Weighted clusters for the spin-1/2 Heisenberg model on the body-centred tetragonal lattice, J = (1, 0.3)

Spins 1/2 sit on the infinite body-centred tetragonal lattice (square layers, each over the squares' centres of the last). Its 3D cell has one site (A), and A(0,0,1) is A shifted by (0,0,1) cells. Each cell's six bonds form two symmetry classes:
class 1, J₁ = 1: A–A(0,0,1), A–A(1,−1,0) (in a layer, making sheets)
class 2, J₂ = 0.3: A–A(1,0,0), A–A(0,1,0), A–A(1,0,1), A–A(0,1,1) (between layers, making a connected net)
H = Σ J Sᵢ·Sⱼ counts each bond once, with ħ = 1. Bound the ground-state energy per site, e.

Bounds are rounded outwards (lower ones down, upper ones up), and a tiny safety margin can shift even round values. Gaps and percentages come from the printed numbers.

Let c₁, c₂ be the means of ⟨S·S⟩ over each class. Then e = 2c₁ + 1.2 c₂. Adding angular momenta shows 4c₁ ≥ −3/2 on a four-arm star (A, A(0,0,1), A(0,0,−1), A(1,−1,0), A(−1,1,0)) and 4c₁ + 4c₂ ≥ −2 on a square pyramid (A, A(1,0,0), A(0,1,1), A(0,1,0), A(1,0,1)). Multiplying by 0.2 and 0.3 and summing gives e ≥ −0.9000.

Any state bounds e from above. These repeat a unit along the given cell vectors, perhaps with commuting or disjoint gates on top, so that interval arithmetic can evaluate them on the infinite lattice.
optimized unit | repeated by | e ≤
two unentangled spins | (1,0,0) (1,−1,1) (0,1,1) | −0.5 + 10⁻⁶
two spins with 12 commuting gates exp(−iθSᶻSᶻ), one a bond, in local axes | (1,0,0) (1,−1,1) (0,1,1) | −0.6417
one 14-site cluster | (2,1,1) (2,−3,−1) (1,0,2) | −0.6179
one 14-site cluster joined by three 4-site gates | (2,−1,−1) (1,0,2) (0,3,1) | −0.6566

For Anderson's cluster bound, spread one cell's total couplings, 2 for c₁ and 1.2 for c₂, over the matching terms in a cluster, to make an operator W. Averaged over its symmetry copies, ⟨W⟩ = e in the ground state, so e ≥ λ for its lowest eigenvalue λ. The weights can be tuned, and other terms added with weights that cancel over equivalent places, since neither changes that average. These are six of 50 clusters tried with tuned weights, each the best trade-off of bound and simplicity in its size range, except IV, picked as a weaker contrast:
I, a triangle with two of its 22 neighbours: A, A(1,0,0), A(0,1,0), A(1,0,1), A(0,1,1)
II, a triangle with five of its 22 neighbours: A, A(1,0,0), A(0,1,0), A(0,0,−1), A(1,0,1), A(0,1,1), A(1,−1,0), A(−1,1,0)
III, a triangle with seven of its 22 neighbours: A, A(1,0,0), A(0,1,0), A(0,0,−1), A(1,1,1), A(1,0,1), A(0,1,1), A(0,0,1), A(1,−1,0), A(−1,1,0)
IV, A with eight of its twelve neighbours and two further sites: A, A(1,0,0), A(−1,0,0), A(0,1,0), A(0,−1,0), A(1,0,1), A(−1,0,−1), A(0,1,1), A(0,−1,−1), A(1,1,1), A(−1,−1,−1)
V, A with its twelve neighbours: A, A(0,0,1), A(0,0,−1), A(1,−1,0), A(−1,1,0), A(1,0,0), A(−1,0,0), A(0,1,0), A(0,−1,0), A(1,0,1), A(−1,0,−1), A(0,1,1), A(0,−1,−1)
VI, A with its twelve neighbours and two further sites: A, A(1,0,0), A(−1,0,0), A(0,1,0), A(0,−1,0), A(1,0,1), A(−1,0,−1), A(0,1,1), A(0,−1,−1), A(1,1,1), A(−1,−1,−1), A(0,0,1), A(0,0,−1), A(1,−1,0), A(−1,1,0)

The table has certified lower bounds on e, with the number of free weights in brackets. The gap is from a row's best bound to the best trial state's energy, relative to that energy's magnitude, 0.6566.
cluster | sites | bonds by class | equal weights | tuned weights | added pair terms | added four-site terms | gap | seconds
I | 5 | 4+4 | −1.0001 | none free | none free | none free | 52% | <0.1
II | 8 | 7+10 | −0.9348 | −0.8418 (8) | −0.8406 (11) | −0.8348 (73) | 27% | 0.4
III | 10 | 8+16 | −0.8782 | −0.7617 (3) | −0.7597 (4) | −0.7574 (14) | 15% | 0.6
IV | 11 | 8+16 | −1.0001 | −1.0001 (1) | −1.0001 (2) | −1.0001 (4) | 52% | 0.2
V | 13 | 12+24 | −0.9205 | −0.7570 (2) | −0.7566 (3) | −0.7552 (14) | 15% | 2
VI | 15 | 12+32 | −0.9190 | −0.7570 (3) | −0.7564 (6) | not run | 15% | 7
On V, tuned weights close 62% of the gap from −0.9205, added pair terms 0.15% and added four-site terms 0.53%. The 10 sites of III beat the 11 of IV by 0.2427.

Number the sites of V from 1 to 13. Each row's terms share its weight evenly.
for | terms | equal weight | mean in a ground state of that W | tuned weight
c₁ | 1–2, 1–3, 1–4, 1–5 | 2/3 | −0.374 | 1.966
c₁ | 6–8, 6–10, 7–9, 7–11, 8–12, 9–13, 10–12, 11–13 | 4/3 | −0.498 | 0.034
c₂ | 1–6, 1–7, 1–8, 1–9, 1–10, 1–11, 1–12, 1–13 | 0.4 | −0.001 | 0.742
c₂ | 2–7, 2–9, 2–10, 2–12, 3–6, 3–8, 3–11, 3–13, 4–6, 4–9, 4–10, 4–13, 5–7, 5–8, 5–11, 5–12 | 0.8 | −0.009 | 0.458
Equal weights let c₁ be −0.498 on 6–8 but −0.374 on the equivalent 1–2. Tuning gives these two terms the weights 0.0043 and 0.49, and both means become −0.371 in a mixture of the tuned W's lowest states. For total Sᶻ = 3/2, 5/2, 7/2, 9/2, 11/2, W's lowest levels are −0.7570, −0.7570, −0.7570, −0.7559, −0.7558, and no other sector goes below the least of them. With these rounded weights, interval Cholesky factorization proves W ≥ −0.7570, so e ≥ −0.7570.

That optimum still tells apart operators that the lattice makes equivalent. Added terms equalize the set below.
added terms | mean beforehand | weight
S·S on 2–4, 2–5, 3–4, 3–5 | 0.246 | 0.307
S·S on 6–12, 7–13, 8–10, 9–11 | 0.227 | −0.307
The four earlier weights are now 1.968, 0.032, 0.739, 0.461. With this rounding, W ≥ −0.7566, so e ≥ −0.7566, a gain of 0.0004.

The best lower bound is the table's entry for V with added four-site terms, whose certificate isn't printed. So −0.7552 ≤ e ≤ −0.6566, which is 0.1566 to 0.2552 below the unentangled state's −0.5. Diagonalizing 15 sites with periods (2,1,2) (2,−1,−1) (1,−2,1) gives an uncertified −0.5606, which the upper bound rules out for the infinite lattice.
uncertified mean | optimum of cluster V | best trial state | difference × coefficient in e
c₁ | −0.3722 | −0.3281 | 0.0882
c₂ | −0.0091 | −0.0004 | 0.0104
The last column adds up to 0.0986, which is cluster V's gap.

Retuning cluster V, without added terms, at other values of J₂ gives these bounds, beside its uncertified means:
J₂ | e ≥ | c₁ | c₂
−0.3 | −0.7567 | −0.37 | 0.01
−0.1 | −0.7508 | −0.37 | 0.004
0.1 | −0.7508 | −0.37 | −0.004
0.5 | −0.7706 | −0.36 | −0.02
0.7 | −0.7952 | −0.34 | −0.04
1.1 | −0.9578 | 0.04 | −0.23
Used as a trial state at another J₂, the original ground state has energy e + (4c₂)(J₂ − 0.3), which can't be below that row's bound. Since e ≤ −0.6566, J₂ = 0.7 gives c₂ ≥ (−0.7952 + 0.6566)/1.6 ≥ −0.087 and J₂ = −0.3 gives c₂ ≤ (−0.7567 + 0.6566)/(−2.4) ≤ 0.042.